Bazley's bounds for two particles on a 3-sphere, with softened dipolar repulsion

Two spin-½ fermions on the surface of a 3-sphere in ℝ⁴ have H = −½(∇₁² + ∇₂²) + V, with V = 3/(1 + r³) along the chord r, for unit radius. E is the second level of symmetry ¹S, whose states are functions of r alone.

Bounds are rounded outwards (lower ones down, upper ones up). Gaps come from the printed numbers.

Write the state as f(r) times the free state with orbital momenta 0 and 0. On f, H = K + V, and means ⟨…⟩ have the weight r²(4 − r²)^(1/2) on [0, 2]. Here Krᵏ = ¼k(k + 4) rᵏ − k(k + 1) rᵏ⁻², so Kr² = −6 + 3r² and Kr⁴ = −20r² + 8r⁴. ⟨Krᵏ⟩ = 0 and ⟨r⟩ = μ = (64/15)/π ≈ 1.358122 give ⟨r²⟩ = 2, ⟨r³⟩ = (16/7)μ, ⟨r⁴⟩ = 5, ⟨r⁵⟩ = (128/21)μ, ⟨r⁶⟩ = 14, ⟨r⁷⟩ = (4096/231)μ, ⟨r⁸⟩ = 42, ⟨r⁹⟩ = (163840/3003)μ and ⟨r¹¹⟩ = (524288/3003)μ.

K has eigenfunctions f₀ = 1, f₁ = 1 − (1/2)r² and f₂ = 1 − (4/3)r² + (1/3)r⁴, at 0, 3 and 8, and ⟨f₁²⟩ = ⟨1 − r² + (1/4)r⁴⟩ = 1 − 2 + 5/4 = 1/4 and ⟨f₂²⟩ = ⟨1 − (8/3)r² + (22/9)r⁴ − (8/9)r⁶ + (1/9)r⁸⟩ = 1 − 16/3 + 110/9 − 112/9 + 14/3 = 1/9. If P projects on the first n, Schwarz's inequality gives Bazley's V ≥ P(PV⁻¹P)⁻¹P. K plus this smaller operator is an n × n matrix with all other levels untouched, so its levels are lower bounds. V⁻¹ = (1 + r³)/3 needs
⟨f₀|1 + r³|f₀⟩ = ⟨1 + r³⟩ = 1 + (16/7)μ
⟨f₀|1 + r³|f₁⟩ = ⟨1 − (1/2)r² + r³ − (1/2)r⁵⟩ = 1 − 1 + (16/7)μ − (64/21)μ = −(16/21)μ
⟨f₁|1 + r³|f₁⟩ = ⟨1 − r² + r³ + (1/4)r⁴ − r⁵ + (1/4)r⁷⟩ = 1/4 + (48/77)μ
⟨f₀|1 + r³|f₂⟩ = ⟨1 − (4/3)r² + r³ + (1/3)r⁴ − (4/3)r⁵ + (1/3)r⁷⟩ = (16/231)μ
⟨f₁|1 + r³|f₂⟩ = ⟨1 − (11/6)r² + r³ + r⁴ − (11/6)r⁵ − (1/6)r⁶ + r⁷ − (1/6)r⁹⟩ = −(752/3003)μ
⟨f₂|1 + r³|f₂⟩ = ⟨1 − (8/3)r² + r³ + (22/9)r⁴ − (8/3)r⁵ − (8/9)r⁶ + (22/9)r⁷ + (1/9)r⁸ − (8/9)r⁹ + (1/9)r¹¹⟩ = 1/9 + (1072/3861)μ.
Normalized, V⁻¹ ≈ [[1.368, −0.6898, 0.09407], [−0.6898, 1.462, −0.6802], [0.09407, −0.6802, 1.465]], which is inverted before rounding.
For n = 2, inverting and adding K gives [[0.9591, 0.4525], [0.4525, 3.8974]], with second eigenvalue 2.42825 + √(1.46915² + 0.4525²) ≈ 3.966 < 8, so E ≥ 3.965.
For n = 3, inverting and adding K gives [[1.002, 0.565, 0.198], [0.565, 4.191, 0.517], [0.198, 0.517, 8.910]], with second eigenvalue 4.225 < 15, so E ≥ 4.225.

Rayleigh–Ritz in the same functions gives upper bounds. Here are the bounds on E, with gaps relative to V's shift of this level, about 1.25.
n | lower | upper | gap
2 | 3.965 | 4.345 | 30%
3 | 4.225 | 4.252 | 2.2%
4 | 4.24855 | 4.24954 | 0.079%
8 | 4.249484 | 4.249501 | 0.0014%
16 | 4.2495003551 | 4.2495003584 | 2.6×10⁻⁷%
Altogether 4.2495003551 ≤ E ≤ 4.2495003584.